Whole electrons as constraints: AlF₂⁺ as the Al–F1 bond stretches, (6e, 6o)

The model geometry is linear, with these bond lengths in Å: each Al–F 1.61. From there Al–F1 is set to r = 1.61, 3.2, 4 and 5.2 Å, the pieces moving rigidly. At each point H is the Coulomb Hamiltonian of 6 electrons in the 6 active orbitals of a ¹A₁ CASSCF/cc-pVDZ solution, with 12 inner orbitals (8 a₁, 2 b₁, 2 b₂) kept full. This finite model is defined by its integrals in double precision, and its lower bounds say nothing about the continuum.

The active orbitals are rotated to diagonalize their Löwdin population on one side of the bond, A (F1), assigned to A if that exceeds ½, and made natural within each side. At 5.2 Å, A has orbitals 1, 2, 3, 4 and 5 of these (C2v labels), where outer means beyond the valence shells:
1 (b₁): F1 2pπ
2 (b₂): F1 2pπ
3 (a₁): F1 2pσ
4 (b₁): outer F1 pπ
5 (b₂): outer F1 pπ
6 (a₁): σ on Al; Al 3s 75%, Al 3p 20%

E(r) is H's lowest singlet eigenvalue, in millihartree (mEh) from −440.693 hartree, and the stretching energy is E(5.2 Å) − E(1.61 Å). Do the density-matrix lower bounds share out fractions of an electron, and what does it buy to forbid that?

Energy bounds are rounded outwards (lower ones down, upper ones up). The gaps and percentages that follow come from the printed numbers.

⟨H⟩ is linear in the one- and two-electron density matrices (the moments), so its minimum under conditions that every state obeys is a lower bound, here certified in interval arithmetic. The minimizing moments are called the optimum. With annihilators a, occupations n = a†a and their total N, ⟨B†B⟩ ≥ 0 for any linear combination B of monomials aa (D), a†a† (Q) or a†a (G). For aaa (T1) or a†aa (T2), the three-electron terms cancel in ⟨B†B + BB†⟩ ≥ 0. The moments are spin-invariant, and obey the sum rules ⟨X(N − 6)⟩ = ⟨XS_z⟩ = 0 for X = 1 or a†a.

A count K, meaning a sum of occupations with integer coefficients, has integer eigenvalues, so ⟨(K − j)(K − j − 1)⟩ ≥ 0 for every whole j. This cut is linear in the moments. It says that if ⟨K⟩ has the fractional part f, then K's variance is at least f(1 − f), where G only asks for 0.

Full CI gives a numerically exact trial state Ψ, and a stretching energy of 182.75 mEh. Each lower bound below is followed by its gap to the trial energy, as a share of that. N_A counts the active electrons on A, and is listed by its mean and variance (rounded and uncertified).
r | E ≤ | N_A in Ψ | E ≥ by DQG | its N_A | E ≥ by DQG+T1+T2 | its N_A
1.61 Å | 0.193 | 5.356, 0.381 | −1.536 (0.95%) | 5.356, 0.381 | −0.081 (0.15%) | 5.356, 0.380
3.2 Å | 178.831 | 5.005, 0.022 | 175.40 (1.9%) | 5.004, 0.023 | 178.764 (0.037%) | 5.005, 0.022
4 Å | 182.997 | 4.999, 0.001 | 180.09 (1.6%) | 4.999, 0.002 | 182.925 (0.039%) | 4.999, 0.001
5.2 Å | 182.943 | 5.000, 0.000 | 180.11 (1.6%) | 4.999, 0.001 | 182.869 (0.040%) | 5.000, 0.000
At 5.2 Å neither optimum clearly breaks the cut for N_A, but other counts can still be too sharp.

At 5.2 Å, Ψ has the leading weights |221001⟩ 0.989, |111111⟩ 0.0048, |021201⟩ 0.0026, |201021⟩ 0.0026 (digits are occupations), and the mean occupations 1.99, 1.99, 1.00, 0.01, 0.01, 1.00. The DQG optimum has 1.98, 1.98, 1.01, 0.01, 0.01, 1.00. A search over coefficients 0 and ±1 now adds, at first one at a time, cuts that are violated by over 0.001 (n with no arrow counts both spins). Each line describes the optimum under the cuts above it, only the first few are shown, and a sum marked ≈ was taken before rounding. From DQG, each line's cut is the best of up to six tried.

From DQG, where E ≥ 180.11:
K = n₁ + n₂ + n₃ + n₄↑ + n₅↑ − n₆ has the mean 3.9871 and the variance 0.0049, below 0.9871×0.0129 = 0.0127 (in Ψ, 3.9895 and 0.0124). Imposing ⟨(K − 3)(K − 4)⟩ ≥ 0 gives E ≥ 180.29, with 6.4% of the gap closed.
K = n₁ + n₃↑ + n₄ has the mean 2.5000 and the variance 0.2480, below 0.5000×0.5000 = 0.2500 (in Ψ, 2.5000 and 0.2503). Imposing ⟨(K − 2)(K − 3)⟩ ≥ 0 gives E ≥ 180.31, with 7.1% of the gap closed so far.
K = n₂ + n₅↑ − n₆ has the mean 0.9863 and the variance 0.0124, below 0.9863×0.0137 = 0.0135 (in Ψ, 0.9948 and 0.0054). Imposing ⟨K(K − 1)⟩ ≥ 0 gives E ≥ 180.32, with 7.4% of the gap closed so far.
K = n₁ + n₂ + n₃ + n₄↑ + n₅ − n₆ has the mean 3.9941 and the variance 0.0046, below 0.9941×0.0059 = 0.0059 (in Ψ, 3.9947 and 0.0053). Imposing ⟨(K − 3)(K − 4)⟩ ≥ 0 gives E ≥ 180.33, with 7.8% of the gap closed so far.
K = n₁ + n₂ + n₃ + n₄ + n₅↓ − n₆ has the mean 3.9941 and the variance 0.0045, below 0.9941×0.0059 = 0.0059 (in Ψ, 3.9947 and 0.0053). Imposing ⟨(K − 3)(K − 4)⟩ ≥ 0 gives E ≥ 180.35, with 8.5% of the gap closed so far.

The lower bounds after up to 10 such cuts each, with the share of each gap that the cut for N_A alone closes, and that all of them close (– if the search found none violated by over 0.001 at the start, or there was no gap):
r | DQG and cuts | N_A alone | all cuts | DQG+T1+T2 and cuts | N_A alone | all cuts
1.61 Å | −1.536 (0.95%) | – | – | −0.081 (0.15%) | – | –
3.2 Å | 175.40 (1.9%) | – | – | 178.764 (0.037%) | – | –
4 Å | 180.16 (1.6%) | – | 2.4% | 182.925 (0.039%) | – | –
5.2 Å | 180.35 (1.4%) | – | 8.5% | 182.869 (0.040%) | – | –

At 5.2 Å, DQG with cuts (3.9 s, the whole search included) is still looser than DQG+T1+T2 without (0.9 s). In this orbital space the stretching energy is at least 180.11 − 0.193 = 179.917 mEh by DQG, and at least 182.869 − 0.193 = 182.676 by DQG+T1+T2.